Cutting a C₂₂H₁₄ hydrocarbon with one pentagon, three hexagons and one heptagon into fragments: lower bounds in the Hubbard model

The molecule is C₂₂H₁₄, with the SMILES C1=CC=C2C3=CC=CC=C3C3=CC4=CC=CC4=CC3=C2C=C1. Its 22 carbons, numbered in that order, have one π orbital each, and the 26 bonds are 1–2–…–22, 1–22, 4–20, 5–10, 11–19 and 13–17. The Hamiltonian is H = −t Σ hᵢⱼ + U Σ nᵢ↑nᵢ↓, where hᵢⱼ = Σσ (c†ᵢσ cⱼσ + h.c.) hops along a bond. Here t = 1 and U = 6, so energies are in units of t.

We bound E₀, the lowest energy of this finite lattice model with 22 π electrons, using interacting pieces of at most seven atoms.

Bounds are rounded outwards (lower ones down, upper ones up, after a tiny safety margin that can shift even round values). Gaps and percentages come from the printed numbers.

From above, the best determinant found, which breaks spin symmetry with |n↑ − n↓| up to 0.94, gives −7.771 and a matrix-product state of bond dimension 300 gives E₀ ≤ −10.179, with a hopping energy of −18.8. For a lower bound, put xᵢ = nᵢ − 1 and qᵢ = xᵢ²/2. Since Σxᵢ = 0, the on-site terms equal 6Σqᵢ, and any multiple μΣxᵢ can be subtracted. If H is cut into pieces, E₀ is at least the sum of their lowest eigenvalues, each taken over all electron numbers N and spins S (Anderson's bound).

Start with the bonds. Each term is shared equally among those of the 26 pieces that contain it. Here μ = 0. Like pieces share a row.

piece | how many | N, S | energy ≥
−h₁₂ + 3(q₁ + q₂) | 9 | 2, 0 | −1.0001
−h₃₄ + 3q₃ + 2q₄ | 10 | 2, 0 | −1.1085
−h₄₅ + 2(q₄ + q₅) | 7 | 2, 0 | −1.2361

So E₀ ≥ −9×1.0001 − 10×1.1085 − 7×1.2361 = −28.7386. The pieces' ground states disagree: ⟨q₄⟩ is 0.117 in {3, 4} but 0.138 in {4, 20} (the trial state has 0.076). Moving a little of a term to the piece where it contributes the higher energy raises the sum.

The next table tunes the shares, then adds a free-electron piece that spans the whole graph (its minimum is −Σ|one-electron levels|), and then lets overlapping pieces trade terms Sᵢ·Sⱼ, xᵢxⱼ and longer hops that cancel in the sum. Each entry has its own tuned μ.

pieces | how many | atoms in each | equal | tuned | free piece | trades | gap/hopping energy | seconds
bonds | 26 | 2 | −28.74 | −28.59 | −23.31 | −23.31 | 70% | 10
stars (an atom and its neighbours) | 22 | 3–4 | −16.43 | −13.52 | −13.52 | −13.41 | 17% | 12
connected triples | 38 | 3 | −18.22 | −15.94 | −15.94 | −15.87 | 30% | 23
pentagons, hexagons and heptagons | 5 | 5–7 | −13.82 | −13.56 | −13.56 | −13.48 | 18% | 64
connected sets of four | 65 | 4 | −17.80 | −13.02 | −13.02 | −12.45 | 12% | 360
bonds with all their neighbours | 26 | 4–6 | −15.75 | −12.48 | −12.47 | −11.91 | 9.2% | 120

For the bonds with all their neighbours, the three steps remove 59%, 0.2% and 10% of the equal shares' gap. The stars end above the pentagons, hexagons and heptagons, although the latter have up to seven atoms.

Here is a whole certificate on the pentagons, hexagons and heptagons, with the shares from the column “tuned” rounded. Here μ = 0. A piece's slack is its mean in the trial state less its bound.

piece | copies | N, S | energy ≥ | slack
−(h₁₂ + h₁,₂₂ + h₂₃ + h₃₄ + h₂₀,₂₁ + h₂₁,₂₂) − 0.5h₄,₂₀ + 6(q₁ + q₂ + q₃ + q₂₁ + q₂₂) + 2.1q₄ + 2.2q₂₀ | 1 | 7, 1/2 | −3.108 | 0.446
−(h₄₅ + h₁₀,₁₁ + h₁₉,₂₀) − 0.5h₄,₂₀ − 0.7h₅,₁₀ − 0.8h₁₁,₁₉ + 3.9(q₄ + q₁₀) + 4q₅ + 4.3q₁₁ + 4.4q₁₉ + 3.8q₂₀ | 1 | 6, 0 | −2.884 | 1.423
−(h₅₆ + h₆₇ + h₇₈ + h₈₉ + h₉,₁₀) − 0.3h₅,₁₀ + 2q₅ + 6(q₆ + q₇ + q₈ + q₉) + 2.1q₁₀ | 1 | 6, 0 | −2.786 | 0.407
−(h₁₁,₁₂ + h₁₂,₁₃ + h₁₇,₁₈ + h₁₈,₁₉) − 0.2(h₁₁,₁₉ + h₁₃,₁₇) + 1.7q₁₁ + 6(q₁₂ + q₁₈) + 2.5(q₁₃ + q₁₇) + 1.6q₁₉ | 1 | 6, 0 | −2.659 | 0.681
−(h₁₃,₁₄ + h₁₄,₁₅ + h₁₅,₁₆ + h₁₆,₁₇) − 0.8h₁₃,₁₇ + 3.5(q₁₃ + q₁₇) + 6(q₁₄ + q₁₅ + q₁₆) | 1 | 5, 1/2 | −2.125 | 0.425

So E₀ ≥ −3.108 − 2.884 − 2.786 − 2.659 − 2.125 = −13.562. The slacks add up to 3.382, which is this certificate's gap up to rounding, and 42% of that lies in the piece on {4, 5, 10, 11, 19, 20}. The best entry in the table of all the cuts gives −11.91 ≤ E₀ ≤ −10.179.